Bounds on the charge gap of a C₁₁H₁₁ radical with one pentagon in the Hubbard model

The molecule is C₁₁H₁₁, with the SMILES [CH2]C(=C)C1=CC(=C)C(C=C)=C1. Its 11 carbons, numbered in that order, have one π orbital each, and the 11 bonds are 1–2–3, 4–5–6–7, 8–9–10, 2–4, 4–11, 6–8 and 8–11. The Hamiltonian is H = −t Σ hᵢⱼ + U Σ nᵢ↑nᵢ↓, where hᵢⱼ = Σσ (c†ᵢσ cⱼσ + h.c.) hops along a bond. Here t = 1 and U = 4, so energies are in units of t.

E(N) is the lowest energy of this finite lattice model with N π electrons and any spin. We bound Δ = E(12) + E(10) − 2E(11), the model's ionization energy less its electron affinity.

Bounds are rounded outwards (lower ones down, upper ones up). Differences and percentages come from the printed numbers.

The Hückel levels are −2.345, −1.733, −1.223, −0.844, −0.424, 0, 0.220, 0.927, 1.289, 2.049 and 2.084, so 11 free electrons leave an open shell, with one in the orbital at 0. Atom by atom, the frontier orbital is (0.71, 0, −0.71, 0, 0, 0, 0, 0, 0, 0, 0) at 0.

energy | N = 10 | N = 11 | N = 12 | second difference
free electrons | −13.138 | −13.138 | −13.138 | 0.000
least interaction energy | 0 | 0 | 4 | 4
best determinant found (upper bounds) | −5.825 | −4.763 | −2.007 | 1.694
Lanczos vector (upper bounds) | −7.132 | −5.988 | −3.397 | 1.447

The Lanczos vectors have spins 1, 1/2 and 1. To prove Δ > 0, lower bounds on E(10) and E(12) must add up to more than 2×(−5.988) = −11.976. For each N we minimize ⟨H⟩ over moments for which ⟨A†B⟩ is a positive semidefinite matrix and ⟨A†(Σnᵢ − N)⟩ = 0, averaging over the symmetry (1↔3), and verify the dual solution in interval arithmetic. For N = 11 every multiplet has a member with total Sᶻ = ½, so that is fixed too. Rung 0 draws A and B from 1, cᵢσ, nᵢ, nᵢ↑nᵢ↓, cᵢ↑cᵢ↓ and the spins Sᵢ, and each later rung adds a family, all together with adjoints, spin-rotated images and i ↔ j.

rung | added | most moments | seconds | E(10) ≥ | E(11) ≥ | E(12) ≥ | Δ ≥ | Δ ≤
0 | – | 625 | 1 | −13.046 | −13.007 | −9.043 | −10.113 | 15.485
1 | nᵢ↓cᵢ↑ on the 11 atoms | 899 | 1.3 | −8.465 | −7.046 | −4.538 | −1.027 | 3.563
2 | Sᶻᵢcⱼ↑ + S⁻ᵢcⱼ↓ on the 11 bonds | 1927 | 6.9 | −7.799 | −6.435 | −3.936 | 0.241 | 2.341
3 | Sᶻᵢcₖ↑ + S⁻ᵢcₖ↓ on the 15 pairs i, k two bonds apart | 4405 | 60 | −7.582 | −6.202 | −3.711 | 0.683 | 1.875

Rung 2 is the first to prove Δ > 0. By the last, 11 electrons are favoured over both 10 and 12 for every chemical potential between −5.988 + 7.582 = 1.594 and −3.711 + 5.988 = 2.277. The last brackets on the three energies are 0.450, 0.214 and 0.314 wide, which makes that on Δ 1.192 wide, or 82% of the trial states' |Δ|.

Rung 2 gives these bounds when it is told less about the sector.

rung 2 with | E(10) ≥ | E(11) ≥ | E(12) ≥ | Δ ≥ | Δ ≤
no condition on Sᶻ | −7.799 | −6.476 | −3.936 | 0.241 | 2.423
only ⟨Σnᵢ⟩ = N | −7.799 | −6.476 | −3.936 | 0.241 | 2.423

These are some of the last rung's uncertified moments, with the symmetry-averaged trial states' in brackets.

moment | N = 10 | N = 11 | N = 12
⟨n₁⟩ | 0.931 (0.972) | 1.000 (1.000) | 1.049 (1.024)
⟨n₂⟩ | 0.906 (0.953) | 0.999 (0.999) | 1.069 (1.036)
⟨n₄⟩ | 0.892 (0.859) | 1.002 (1.002) | 1.136 (1.165)
⟨n₅⟩ | 0.891 (0.848) | 1.006 (1.015) | 1.135 (1.153)
⟨n₆⟩ | 0.900 (0.905) | 0.991 (0.985) | 1.115 (1.142)
⟨n₇⟩ | 0.905 (0.897) | 0.987 (0.980) | 1.065 (1.064)
⟨n₈⟩ | 0.885 (0.858) | 1.009 (1.012) | 1.141 (1.161)
Σ⟨nᵢ↑nᵢ↓⟩ | 0.715 (0.802) | 1.008 (1.032) | 1.740 (1.813)

For other values of U rung 2 gives:

U | E(10) | E(11) | E(12) | Δ ≥ | trial Δ | Δ ≤
1 | [−11.064, −10.959] | [−10.789, −10.707] | [−10.191, −10.029] | 0.159 | 0.426 | 0.590
2 | [−9.643, −9.249] | [−8.958, −8.728] | [−7.811, −7.512] | 0.002 | 0.695 | 1.155
8 | [−5.982, −5.104] | [−3.872, −3.426] | [1.951, 2.695] | 2.821 | 4.443 | 5.335
16 | [−4.672, −3.768] | [−2.050, −1.784] | [11.309, 12.109] | 10.205 | 11.909 | 12.441